Counting the levels of NaH¹¹⁺ under −3.125 at R = 4

An electron in ℝ³ has H = −½Δ − 11/r_A − 1/r_B in atomic units, with A and B fixed 4 apart. How many states, not counting spin, lie below E = −3.125?

Intervals for energies are rounded outwards (lower ends down, upper ends up). The percentage comes from the printed numbers.

The united atom, of charge 12, has n < 24/5 there, or 1 + 4 + 9 + 16 = 30 states. The classical phase space holds 32.5. None of this is a proof.

With ξ = (r_A+r_B)/4, η = (r_B−r_A)/4 and axial angular momentum ±m, 2r_Ar_B(H + 3.125) splits into
X = −∂(ξ²−1)∂ + m²/(ξ²−1) + 25(ξ²−1) − 48ξ and Y = −∂(1−η²)∂ + m²/(1−η²) + 25(1−η²) − 40η.
Its positive prefactor keeps the number of negative directions, so each pair of eigenvalues with αᵢ + βⱼ < 0 is one level under −3.125, whose united-atom name has l = j+m and n = i+l+1. On Laguerre and Legendre series X and Y are diagonal plus squares. Dropping all squares gives αᵢ ≥ 10(2i+m+1) − m²/4 − 66.24 and βⱼ ≥ l(l+1) − 40. Keeping the squares among the first N and L coefficients raises these floors, and setting the other coefficients to zero gives ceilings. That brackets the number of levels at each m:
N | L | m=0 | m=1 | m=2 | m=3 | m≥4 | states | time
0 | 0 | 0–37 | 0–27 | 0–19 | 0–11 | 0–11 | 0–173 | 2 ms
2 | 3 | 5–30 | 3–20 | 2–10 | 1–7 | 0–2 | 17–108 | 20 ms
3 | 5 | 7–22 | 6–12 | 3–5 | 1–2 | 0 | 27–60 | 20 ms
4 | 7 | 10–15 | 6–7 | 3 | 1 | 0 | 30–37 | 30 ms
5 | 9 | 11 | 6 | 3 | 1 | 0 | 31 | 30 ms

Here are the eigenvalues, each certified to a unit in its last place, and the last β with which each α has a negative sum. All of them grow with m, so the first empty m ends the list.
m = 0: α = −42.8, −28.1, −8.6, 14.3, 40.2, …; β = −27.4, −3.4, 17.2, 33.6, 42.2, 48.6, …. −42.8 pairs up to 42.2 (1sσ to 5gσ); −28.1 pairs up to 17.2 (2sσ to 4dσ); −8.6 pairs up to −3.4 (3sσ, 4pσ); 14.3 pairs up to −27.4 (4sσ).
m = 1: α = −36.9, −19.4, 1.9, 26.4, …; β = −14.5, 7.9, 26.7, 40.4, …. −36.9 pairs up to 26.7 (2pπ to 4fπ); −19.4 pairs up to 7.9 (3pπ, 4dπ); 1.9 pairs up to −14.5 (4pπ).
m = 2: α = −30.5, −10.7, 12.4, …; β = −1.4, 19.4, 36.4, …. −30.5 pairs up to 19.4 (3dδ, 4fδ); −10.7 pairs up to −1.4 (4dδ).
m = 3: α = −23.8, −2.0, …; β = 12.0, 31.4, …. −23.8 pairs up to 12.0 (4fφ).
m = 4: α = −16.8, …; β = 25.9, …. No sum is negative.
That makes exactly 11 + 2×(6 + 3 + 1) = 31 states.

Compared with the united atom, 5gσ has sunk below −3.125. As 31 > 30, merging the nuclei, which does bound the ground state from below, fails for excited ones. The last level in is 5gσ, in [−3.209, −3.208], and the first out is 5gπ, in [−2.827, −2.826]. Phase space was 4.8% too high.

At R = 2, X's last terms become 6.25(ξ²−1) − 24ξ, and Y's 6.25(1−η²) − 20η.
m = 0: α = −25.638, −18.889, −8.936, 4.022, 19.387, …; β = −12.643, 1.136, 12.114, 19.394, 25.658, …. −25.638 pairs up to 19.394 (1sσ to 4fσ); −18.889 pairs up to 12.114 (2sσ to 4dσ); −8.936 pairs up to 1.136 (3sσ, 4pσ); 4.022 pairs up to −12.643 (4sσ).
m = 1: α = −24.4, −15.1, −3.3, 11.0, …; β = −5.0, 7.6, 17.4, 25.4, …. −24.4 pairs up to 17.4 (2pπ to 4fπ); −15.1 pairs up to 7.6 (3pπ, 4dπ); −3.3 pairs up to −5.0 (4pπ).
m = 2: α = −22.5, −11.3, 2.1, …; β = 3.2, 14.8, 24.6, …. −22.5 pairs up to 14.8 (3dδ, 4fδ); −11.3 pairs up to 3.2 (4dδ).
m = 3: α = −20.2, −7.4, …; β = 12.0, 23.4, …. −20.2 pairs up to 12.0 (4fφ).
m = 4: α = −17.7, …; β = 21.8, …. No sum is negative.
That makes exactly 10 + 2×(6 + 3 + 1) = 30 states. From R = 4, the list loses 5gσ.

At R = 8, X's last terms become 100(ξ²−1) − 96ξ, and Y's 100(1−η²) − 80η.
m = 0: α = −80.2, −45.8, −6.9, 35.9, 82.0, …; β = −57.2, −13.2, 27.1, 63.2, 93.9, …. −80.2 pairs up to 63.2 (1sσ to 4fσ); −45.8 pairs up to 27.1 (2sσ to 4dσ); −6.9 pairs up to −13.2 (3sσ, 4pσ); 35.9 pairs up to −57.2 (4sσ).
m = 1: α = −64.2, −27.4, 13.6, 58.1, …; β = −34.3, 8.0, 46.3, 80.0, …. −64.2 pairs up to 46.3 (2pπ to 4fπ); −27.4 pairs up to 8.0 (3pπ, 4dπ); 13.6 pairs up to −34.3 (4pπ).
m = 2: α = −47.9, −8.9, 33.9, …; β = −11.2, 29.2, 65.5, …. −47.9 pairs up to 29.2 (3dδ, 4fδ); −8.9 pairs up to −11.2 (4dδ).
m = 3: α = −31.5, 9.6, …; β = 12.0, 50.6, …. −31.5 pairs up to 12.0 (4fφ).
m = 4: α = −14.9, …; β = 35.4, …. No sum is negative.
That makes exactly 10 + 2×(6 + 3 + 1) = 30 states. From R = 4, the list loses 5gσ.